Sturmian bounds for BeHe₂H⁸⁺ as an evenly spaced chain

Nuclei 1–4, of charges 2, 2, 4, 1, are fixed on the z axis at 0, 1, 2 and 3. An electron in ℝ³, at distances r₁, …, r₄ from them, has H = −½Δ − 2/r₁ − 2/r₂ − 4/r₃ − 1/r₄ in atomic units. We enclose its ground energy E.

Bounds are rounded outwards (lower ones down, upper ones up), and the ratios Mv/v up for E's lower bound and down for its upper one. Gaps and percentages of −E come from the printed bounds.

The point group is C∞v, and no two sites are equivalent. The table gives the distances Rᵢⱼ, the potential of the other charges Zⱼ, and ⟨H⟩ (rounded up) in each nucleus's own 1s orbital. Distances, overlaps and matrices are shown rounded, but used unrounded.
site | to 1 | to 2 | to 3 | to 4 | Σ Zⱼ/Rᵢⱼ | 1s energy
1 | 0 | 1 | 2 | 3 | 4.33 | −6.22
2 | 1 | 0 | 1 | 2 | 6.50 | −8.16
3 | 2 | 1 | 0 | 1 | 4.00 | −11.9
4 | 3 | 2 | 1 | 0 | 5.67 | −5.02
Site 3 gives E ≤ −11.9, and merging all 9 units of charge gives E ≥ −40.5.

In the inner product of −½Δ + k²/2, k/rᵢ = Σₙ Pᵢₙ/n, where Pᵢₙ projects on the n² Sturmians of shell n about site i (hydrogen orbitals, all with exponent k). So H ≥ −k²/2 exactly when K = Σ ZᵢPᵢₙ/n is at most k (Birman–Schwinger). Past shell N, replacing 1/n by 1/(N+1) raises K and gives a lower bound on E, while replacing it by 0 gives an upper bound. As Σₙ Pᵢₙ = 1, either leaves a finite matrix.

For N = 1, K ≤ 4.5 + ½Σ ZᵢPᵢ₁, and that sum's nonzero eigenvalues are those of Mᵢⱼ = S(Rᵢⱼ)Zⱼ, with the overlap S(R) = (1+kR)e^(−kR). For a positive v, the top one lies between the least and greatest (Mv)ᵢ/vᵢ (Collatz–Wielandt). At k = 6.6, S(1) = 0.010 and the rest are under 0.0005. Here are M and a v:
M | 1 | 2 | 3 | 4 | v | Mv/v
1 | 2 | 0.021 | <0.001 | <0.001 | 1 | 2.021
2 | 0.021 | 2 | 0.041 | <0.001 | 1 | 2.063
3 | <0.001 | 0.021 | 4 | 0.010 | 1 | 4.032
4 | <0.001 | <0.001 | 0.041 | 1 | 1 | 1.042
So K ≤ 4.5 + 4.032/2 ≤ 6.6, and E ≥ −21.78.
For the upper bound, K ≥ Σ ZᵢPᵢ₁. At k = 4, S(1) = 0.092, S(2) = 0.0030 and the rest are under 0.0005. Here are M and a v:
M | 1 | 2 | 3 | 4 | v | Mv/v
1 | 2 | 0.183 | 0.012 | <0.001 | 0 | –
2 | 0.183 | 2 | 0.366 | 0.003 | 1 | 4.197
3 | 0.006 | 0.183 | 4 | 0.092 | 6 | 4.030
4 | <0.001 | 0.006 | 0.366 | 1 | 0 | –
So K reaches 4.030 ≥ 4, and E ≤ −8.

More shells, with k tuned, give these bounds in interval arithmetic. Only functions invariant under C∞v are needed, as the ground state is positive.
N | functions | tail 9/(N+1) | lower | upper | gap/(−E) | time
1 | 4 | 9/2 | −21.2 | −8.1 | 109% | 20 ms
2 | 12 | 3 | −16.2 | −8.8 | 62% | 10 ms
3 | 24 | 9/4 | −14.1 | −9.8 | 36% | 20 ms
4 | 40 | 9/5 | −13.2 | −10.5 | 22% | 20 ms
6 | 84 | 9/7 | −12.5 | −11.3 | 10% | 20 ms
8 | 144 | 1 | −12.26 | −11.71 | 4.6% | 40 ms
12 | 312 | 9/13 | −12.13 | −11.92 | 1.7% | 70 ms
16 | 544 | 9/17 | −12.082 | −11.985 | 0.81% | 0.2 s
20 | 840 | 3/7 | −12.066 | −12.010 | 0.47% | 0.6 s
From N = 12 to 20 the gap falls like N^−2.6. The upper bound passes site 3's −11.9 by N = 12. An uncertified Ritz calculation in 244 Gaussians gives −12.044.

A cut only misprices the weight beyond it. Here, uncertified, are the N = 20 trial state's weights ⟨Pᵢₙ⟩ in percent, the Gaussians' ⟨1/rᵢ⟩ = −∂E/∂Zᵢ, and the same derivative of the N = 2 lower bound.
site | n=1 | 2 | 3 | 4 | 5 | 6 | 7 | 8 | n>8 | ⟨1/rᵢ⟩ | at N=2
1 | <0.1 | 0.1 | 0.7 | 3.2 | 9.8 | 17.6 | 16.8 | 10.0 | 41.8 | 0.513 | 1.87
2 | 2.0 | 8.5 | 24.0 | 26.7 | 11.8 | 7.3 | 4.2 | 3.1 | 12.4 | 1.06 | 1.89
3 | 94.5 | 4.8 | 0.5 | 0.1 | 0.1 | <0.1 | <0.1 | <0.1 | <0.1 | 3.95 | 5.60
4 | 0.5 | 5.6 | 21.9 | 29.7 | 14.8 | 7.6 | 4.2 | 3.1 | 12.6 | 0.973 | 1.89
So ⟨−½Δ⟩ ≈ −12.04 + 2×0.513 + 2×1.06 + 4×3.95 + 0.973 ≈ 7.9. Cutting only some sites from 20 shells to 2 drops the lower bound from −12.07 to −13.95 for {1} (16% of −E), −13.03 for {2} (8.0%), −12.54 for {4} (3.9%) and −12.08 for {3} (0.083%).

Changing the charge of {4}, at N = 20:
charge | E
0.25 | [−11.341, −11.288]
0.5 | [−11.582, −11.527]
0.75 | [−11.823, −11.768]
1 | [−12.066, −12.010]
1.25 | [−12.310, −12.254]
1.5 | [−12.556, −12.499]
E is concave in it, with slope −⟨1/r₄⟩. So the chords from 1 to 0.25 and 1.5 prove 0.89 ≤ ⟨1/r₄⟩ ≤ 1.10.